Lower bounds from smaller clusters, for charges (+2, +3, −2, −2) of masses (5, 1.5, 1, 1)

Four point charges move in continuous three-dimensional space, with H = Σ pᵢ²/2mᵢ + Σᵢ<ⱼ qᵢqⱼ/rᵢⱼ and ħ = 1. Particles 1 to 4 have charges +2, +3, −2, −2 and masses 5, 1.5, 1, 1. E is the bottom of the spectrum, at zero total momentum, with identical particles symmetric in space. Labels such as 13 name groups of particles. Bound E by splitting H.

Bounds are rounded outwards (lower ones down, upper ones up). Gaps, and percentages of them, come from the printed numbers.

If H is split into pieces, E is at least the sum of their ground energies. An attraction −g/r with kinetic energy νk²/2, where the momentum k is conjugate to the separation, has the ground energy −g²/(2ν). An isolated pair has ν = 1/mᵢ + 1/mⱼ:
attracting pairs | g | ν | energy alone
13, 14 | 4 | 1.2 | −20/3
23, 24 | 6 | 5/3 | −10.8

Drop the repulsions (12, 34) and divide each particle's kinetic energy equally among its attractions. Rounded down, the pairs get ν₁₃ = ν₁₄ = 0.6; ν₂₃ = ν₂₄ = 5/6, so E ≥ −½[2 × 16/0.6 + 2 × 36/(5/6)] ≥ −69.867. Tuning the shares was found to gain under 1%.

At zero total momentum p₁ can be eliminated, and any combination Σcₙpₙ with cⱼ − cᵢ = 1 (and c₁ = 0) is conjugate to the separation of i and j. A semidefinite program picks
k₁₃ = 0.424p₂ + p₃ + 0.253p₄, ν₁₃ = 0.786
k₁₄ = 0.424p₂ + 0.253p₃ + p₄, ν₁₄ = 0.786
k₂₃ = −0.484p₂ + 0.516p₃ − 0.154p₄, ν₂₃ = 1.245
k₂₄ = −0.484p₂ − 0.154p₃ + 0.516p₄, ν₂₄ = 1.245
To three decimals, Σνk² is 0.866p₂² + 1.197p₃² + 1.197p₄² + 0.399p₂·p₃ + 0.399p₂·p₄ + 0.4p₃·p₄, and twice the kinetic energy is 0.867p₂² + 1.2p₃² + 1.2p₄² + 0.4p₂·p₃ + 0.4p₂·p₄ + 0.4p₃·p₄. Unrounded, the latter minus the former is positive semidefinite. So E ≥ −½[2 × 16/0.786 + 2 × 36/1.245] ≥ −49.272.

A triple can also keep part of a repulsion. Each takes a positive part of the kinetic form, which fixes its three ν (rounded here, with their shares of the isolated values; the rest of each is spent in triples that lack that pair). Its energy is at least inf (hφ)/φ for its Hamiltonian h and any φ > 0 (Barta). Here log φ is a polynomial of 255 terms in compactified distances, and Bernstein expansions verify the infimum. With optimized shares:
134: potential −0.76/r₁₃ − 0.76/r₁₄ + 0.84/r₃₄, with ν₁₃ = 0.1987 (17%), ν₁₄ = 0.1987 (17%), ν₃₄ = 0.0229 (1.1%). Its pair 13 alone would have −1.453, and the triple is above −1.5153.
234: potential −2.88/r₂₃ − 2.88/r₂₄ + 3.16/r₃₄, with ν₂₃ = 0.7362 (44%), ν₂₄ = 0.7362 (44%), ν₃₄ = 0.1097 (5.5%). Its pair 23 alone would have −5.633, and the triple is above −5.8671.
123 (and likewise 124): potential −3.24/r₁₃ − 3.12/r₂₃ + 3/r₁₂, with ν₁₃ = 0.9478 (79%), ν₂₃ = 0.9054 (54%), ν₁₂ = 0.0707 (8.2%). Its pair 13 alone would have −5.538, and the triple is above −6.4655.
So E ≥ −1.5153 − 5.8671 − 2 × 6.4655 ≥ −20.314.

From above, 200 correlated Gaussians give E ≤ −18.225, in ball arithmetic. Relative to that energy:
pieces | E ≥ | gap | seconds
pairs, equal shares | −69.867 | 283% | –
pairs, mixed momenta | −49.272 | 170% | 0.03
triples | −20.314 | 11% | 60
Thus −20.314 ≤ E ≤ −18.225, from the row for triples. Triples close 93% of the gap that pairs leave.

The rest is uncertified. The triples' own trial energies add up to −20.247, so up to about 3.2% of their gap comes from bounding them, and the rest from the splitting. With the repulsions dropped, the best triples would give about −47.5. In the Gaussian state the repulsion is 9.18 (12) and 6.52 (34), or 51% of the pairs' gap of 31.047. Each triple's mean in that state exceeds its bound. The last column is the loss, relative to |E|, of the best splitting without that triple and its copies.
triple | mean | excess, over all copies | loss without it
134 | −1.1570 | 0.3583 | 0.77%
234 | −5.0490 | 0.8181 | 25%
123 (×2) | −6.0100 | 0.9110 | 86%

The relaxations' optimal ⟨1/r⟩, beside the Gaussian state's:
pairs | coupling | pairs' optimum | triples' optimum | Gaussians
12 | +6 | dropped | 1.6 | 1.53
13, 14 | −4 | 5.09 | 2.8 | 2.42
23, 24 | −6 | 4.82 | 2.8 | 2.73
34 | +4 | dropped | 1.4 | 1.63